Delsarte–Yudin and Cohn–Woo three-point bounds for 7 particles on the sphere S² with the image-screened repulsion 1/r − 1/√(r² + 1.44)

N = 7 classical particles lie on the unit sphere in ℝ³, and r is the chord between two. The energy E sums 1/r − 1/√(r² + 1.44) over all 21 pairs, and E₀ is its minimum.

Bounds are rounded outwards (lower ones down, upper ones up). The percentages that pairs and triples leave or close come from the printed bounds.

Write 1/r − 1/√(r² + 1.44) as f(t), with t = x·y = 1 − r²/2. The zonal polynomials of S² are P₁ = t, P₂ = (3t² − 1)/2, P₃ = (5t³ − 3t)/2, P₄ = (35t⁴ − 30t² + 3)/8, … By the addition theorem, each structure factor S_k = 1 + (2/7) Σ_pairs P_k(t) is a sum of squares. For h = Σ c_k P_k,
E = 24.5 c₀ − 3.5 h(1) + Σ_pairs (f − h) + 3.5 Σ_(k≥1) c_k S_k,
so E₀ ≥ 24.5 c₀ − 3.5 h(1) if h ≤ f and c₁, c₂, … ≥ 0.

Where should h touch f? The uniform moments are ⟨t^j⟩ = 0, 1/3, 0, 1/5, … If S₁ to S_m vanished, a particle's 6 partners would have Σ t^j = 7⟨t^j⟩ − 1 = −1, 4/3, −1, 2/5, … up to j = m. Rule m, the Gauss or Radau quadrature for these sums, puts w partners at each root t of a polynomial. As f's derivatives are nonnegative, its Hermite interpolant there is an h ≤ f. Each has c_k ≥ 0, and proves E₀ ≥ 3.5 Σ w f. The last column is the rule's own 1 + Σ w P_(m+1)(t), which no real configuration can make negative. All entries are calculated from the unrounded t and w.
m | polynomial | t (w) | f(t) | lower bound | S_(m+1)
1 | 6t + 1 | −1/6 (6) | 0.1399 | 2.936 | −1.8
2 | (t + 1)(15t − 1) | −1 (1.31), 1/15 (4.69) | 0.07125, 0.1820 | 3.313 | −0.78
3 | 9t² + 6t − 1 | −0.805 (1.94), 0.138 (4.06) | 0.08134, 0.1994 | 3.3865 | 1.8
At m = 4, the rule has a root outside (−1, 1). Rule 3 has S₅ = 2.7, S₆ = −0.56, S₇ = 0.48, S₈ = 1.3, S₉ = 1.7. Imposing S_k ≥ 0 up to k = 16 gives 3.3896.

For an explicit h of degree 3, round the nodes to −0.8, −0.8, 0.1, 0.1 (doubled where h is tangent). Calculated unrounded and shown to 5 decimals, f's divided differences are
order 0: 0.08161, 0.08161, 0.1898, 0.1898
order 1: 0.05802, 0.12021, 0.24262
order 2: 0.0691, 0.13601
order 3: 0.07434
h = 0.08161 + 0.05802(t + 0.8) + 0.0691(t + 0.8)² + 0.07434(t + 0.8)²(t − 0.1)
= 0.16749 + 0.20427t + 0.18062t² + 0.07434t³
= 0.2277 + 0.24887 P₁ + 0.12041 P₂ + 0.02974 P₃.
Here f − h = (t + 0.8)²(t − 0.1)² f⁽⁴⁾(ξ)/24 ≥ 0, h(1) = 0.62672 and E₀ ≥ 3.385.

Could real particles follow rule 3? Call its shells A, B. The polynomials ℓ_a = Σ ℓ_ak P_k that are 1 on shell a and 0 on the others are 0.1464 − 1.0607 P₁, 0.8536 + 1.0607 P₁. Sums of their products would be uniform averages, so a pair in shell c, at t, would carry 7 Σ ℓ_ak ℓ_bk P_k(t)/n_k − ℓ_a(1)δ_bc − ℓ_b(1)δ_ac triangles with the other sides a and b, where n_k = 1, 3 counts harmonics. The table uses the unrounded t and ℓ.
ab on c | Gram determinant | count
AA on A | −1.985 | −0.134
AB on A | −0.135 | 1.073
BB on A | 0.284 | 2.987
AA on B | −0.135 | 0.513
AB on B | 0.284 | 1.427
BB on B | 0.948 | 1.634
The count is negative for AA on A. The count is positive, although a negative determinant forbids the triangle, for AB on A and AA on B. About one particle, each of its B partners would see others at azimuthal cosines −0.84 (×1.427), 0.121 (×1.634), so (from the unrounded values) their structure factors on S¹ would start 0, 0, 0.63, 1.5, 3.31, −1.58, first negative at k = 6.

For three distinct particles x, y, z let u = x·y, v = x·z, p = y·z − uv and q = (1 − u²)(1 − v²). The zonal polynomials of the azimuths about x become Q₀ = 1, Q₁ = p, Q₂ = 2p² − q, Q₃ = 4p³ − 3pq, Q₄ = 8p⁴ − 8p²q + q², Q₅ = 16p⁵ − 20p³q + 5pq², … Averaged over triples, M_k[i, j] = 5⟨u^i v^j Q_k⟩ + ⟨u^(i+j) (1 − u²)^k⟩ is positive semidefinite, by the same addition theorem, and the Gram determinant requires q ≥ p². A semidefinite program adds this up to total degree D, and interval arithmetic verifies its bound.
D | moments | nearest shells t (w) with w > 0.06, uncertified | lower bound | seconds
6 | 22 | −1 (0.4), −0.75 (1.5), 0.0001 (1.9), 0.23 (2.2) | 3.4095 | 0.2
8 | 40 | −1 (0.2), −0.83 (1.4), −0.23 (1.1), 0.12 (2.2), 0.3 (1.1) | 3.42680 | 0.3
10 | 66 | −1 (0.3), −0.81 (1.2), −0.47 (0.4), −0.03 (1.9), 0.25 (2.1) | 3.43031 | 0.3
12 | 101 | …, −0.82 (1.1), −0.66 (0.4), −0.18 (0.6), 0.03 (1.9), 0.28 (1.8) | 3.43177 | 0.8
14 | 146 | …, −0.72 (0.4), −0.34 (0.2), −0.03 (1.9), 0.19 (1.2), 0.31 (1) | 3.432303 | 10
16 | 203 | …, −0.54 (0.2), −0.13 (0.7), 0.03 (1.8), 0.26 (1.1), 0.32 (0.6) | 3.432705 | 35

The best of 1000 numerical descents has, numerically, the point group D5h and 2 kinds of site (5 + 2). Its pairs lie at t = −1 (×1), −0.809 (×5), 0 (×10), 0.309 (×5), where f = 0.07125, 0.08109, 0.1679, 0.2554 (at the unrounded t). Its verified energy gives 3.432705 ≤ E₀ ≤ 3.432970. Pairs alone leave 1.3% of the upper bound. Triples close 45.9% of that at D = 6, 85.8% at D = 8, 93.9% at D = 10, 97.2% at D = 12, 98.5% at D = 14 and 99.4% at D = 16, leaving 0.0077%.

At D = 8 the gain over pairs (uncertified) falls to 41% without M₁, 58% without M₂ and 83% without M₃. It stays above 95% without any one of q ≥ p², M₀ and M₄. At D = 16, S₁ to S₇ are 0, 0.024, 0.062, 2.0, 1.8, 0.26, 0.66 in the relaxed optimum (where 0 means under 10⁻⁴) and 0, 0.036, 0, 2.1, 1.8, 0.027, 0.81 in the trial. On the trial, the certificate's slack comes from M₀ (44%), penalized triangles (29%), M₂ (22%) and smaller terms (5%). No pair's slack can exceed the gap, so interval bounds on it show that a ground state has every r in [0.52, 0.56] or [0.93, 2].